Quantum bond vibrations in the dication of phenanthrene, C₁₄H₁₀²⁺

In a Su–Schrieffer–Heeger model without Coulomb terms, 12 π electrons in all, each of spin ½, move on 14 carbon atoms, bonded along 1–2–3–4–5–6–1, 4–14–9–10–11–12–13–14, 5–7–8–9. The one-electron matrix h has −t on each of the 16 bonds, and each t is the coordinate of its own untruncated oscillator, with the potential (t − 1)²/κ and the quantum ω. In units of an unstrained bond's hopping, κ = 0.4 and ω = 0.1. Enclose the ground energy E, counted from the free oscillators' zero-point energy.

Bounds are rounded outwards (lower ones down, upper ones up), and both terms of a bond's energy are rounded so as to lower it. The tables' gaps come from the printed numbers.

At t = 1, det(x + h) = (x⁷ + 2x⁶ − 6x⁵ − 11x⁴ + 9x³ + 15x² − 4x − 5)(x⁷ − 2x⁶ − 6x⁵ + 11x⁴ + 9x³ − 15x² − 4x + 5). The occupied Hückel levels are −2.435, −1.951, −1.516, −1.306, −1.142, −0.769, which give −18.238. A Lewis structure that doubles 1–6, 2–3, 4–14, 5–7, 8–9, 10–11, at t = 1.4, gives E ≤ −6·2.4 = −14.4.

At any geometry the electrons' energy is at least −tr|X| − 2μ, with X = h − μ, and tr|X| ≤ tr(A + XA⁻¹X)/2 for every matrix A > 0. That is quadratic in the t's, so H lies above a set of softened harmonic oscillators. For μ = 0 and a diagonal A, each atom adds −A/2. A bond gains −ct², with c the mean of 1/A on its two atoms, and its ground energy is −c/(1 − κc) + (ω/2)(√(1 − κc) − 1).
A = 1.9, as in McClelland's bound, gives E ≥ −14·0.95 − 16(0.6667 + 0.0056) = −24.0568. Better, take A = 1.8 on the ten atoms with two bonds and 2.2 on the four atoms with three bonds:
seven bonds of type 2–2: c = 5/9, 1 − κc = 7/9, energy −0.7143 − 0.006
six bonds of type 2–3: c = 50/99, 1 − κc = 79/99, energy −0.633 − 0.0054
three bonds of type 3–3: c = 5/11, 1 − κc = 9/11, energy −0.5556 − 0.0048
So E ≥ −(10·1.8 + 4·2.2)/2 − 7·0.7203 − 6·0.6384 − 3·0.5604 = −23.9537.

From above, relaxing the bonds to t = 1 + κp, with p the bond order, moves the levels to −2.96, −2.42, −1.86, −1.63, −1.39, −1.01, at an elastic cost of 2.157. From the unrounded levels, that determinant gives E ≤ −20.386, and mixing in states with one phonon and one electron–hole pair gives E ≤ −20.430 (30 ms). The unrounded levels' HOMO–LUMO gap goes from 0.164 to 0.327. The tables give upper minus lower bound relative to the upper bound's gain over Hückel, here 2.192. The choice A = |X|, with μ at the Fermi level, makes the inequality exact at one geometry. At the relaxed one its diagonal is 1.70, 1.66, 1.64, 1.93, 1.98, 1.61, 1.60, 1.60, 1.98, 1.61, 1.70, 1.66, 1.64, 1.93. The first two rows are worked above, and each later bound is a separate certificate with a full matrix A.
A | E ≥ | gap
a number | −24.0568 | 165%
by number of bonds | −23.9537 | 161%
|X| with every t ≈ 1.23 | no bound: the oscillators are unstable | undefined
|X| at the relaxed geometry | −20.677 | 11%
optimized (20 ms) | −20.638 | 9.5%

At the relaxed geometry the comparison potential touches the true one and is convex, so for classical nuclei that geometry is the global minimum (to 10⁻⁶ in energy). The optimized A leaves frequencies of 0.57, 0.58, 0.58, 0.62, 0.63, 0.68, 0.69, 0.73, 0.73, 0.75, 0.77, 0.82, 0.82, 0.85, 0.85, 0.87 times ω. Against the determinant it loses 0.252, 11% of that in the potential's minimum and 89% in zero-point energy, while the phonon admixture gains 0.044. Uncertified:
bonds | Hückel p | relaxed t | mean t in the lower bound
1–2, 11–12 | 0.65 | 1.26 | 1.25
1–6, 10–11 | 0.68 | 1.28 | 1.26
2–3, 12–13 | 0.56 | 1.22 | 1.23
3–4, 13–14 | 0.67 | 1.28 | 1.25
4–5, 9–14 | 0.49 | 1.19 | 1.18
4–14 | 0.40 | 1.15 | 1.17
5–6, 9–10 | 0.46 | 1.18 | 1.20
5–7, 8–9 | 0.64 | 1.27 | 1.24
7–8 | 0.43 | 1.16 | 1.20

one change | range of relaxed t | E ≥, relaxed A | E ≥, optimized A | E ≤ | gap
ω = 0.03 | as above | −20.474 | −20.470 | −20.400 | 3.2%
ω = 0.3 | as above | −21.258 | −21.030 | −20.500 | 23%
ω = 0.5 | as above | −21.838 | −21.363 | −20.555 | 35%
ω = 1 | as above | −23.289 | −22.080 | −20.660 | 59%
κ = 0.1 | 1.04 to 1.07 | −18.861 | −18.854 | −18.786 | 12%
κ = 0.2 | 1.08 to 1.14 | −19.472 | −19.455 | −19.335 | 11%
κ = 0.3 | 1.11 to 1.21 | −20.076 | −20.048 | −19.883 | 10%
κ = 1.2 | 1.38 to 1.87 | unstable | −25.333 | −24.822 | 7.8%
κ = 1.5 | 1.45 to 2.11 | unstable | −27.129 | −26.477 | 7.9%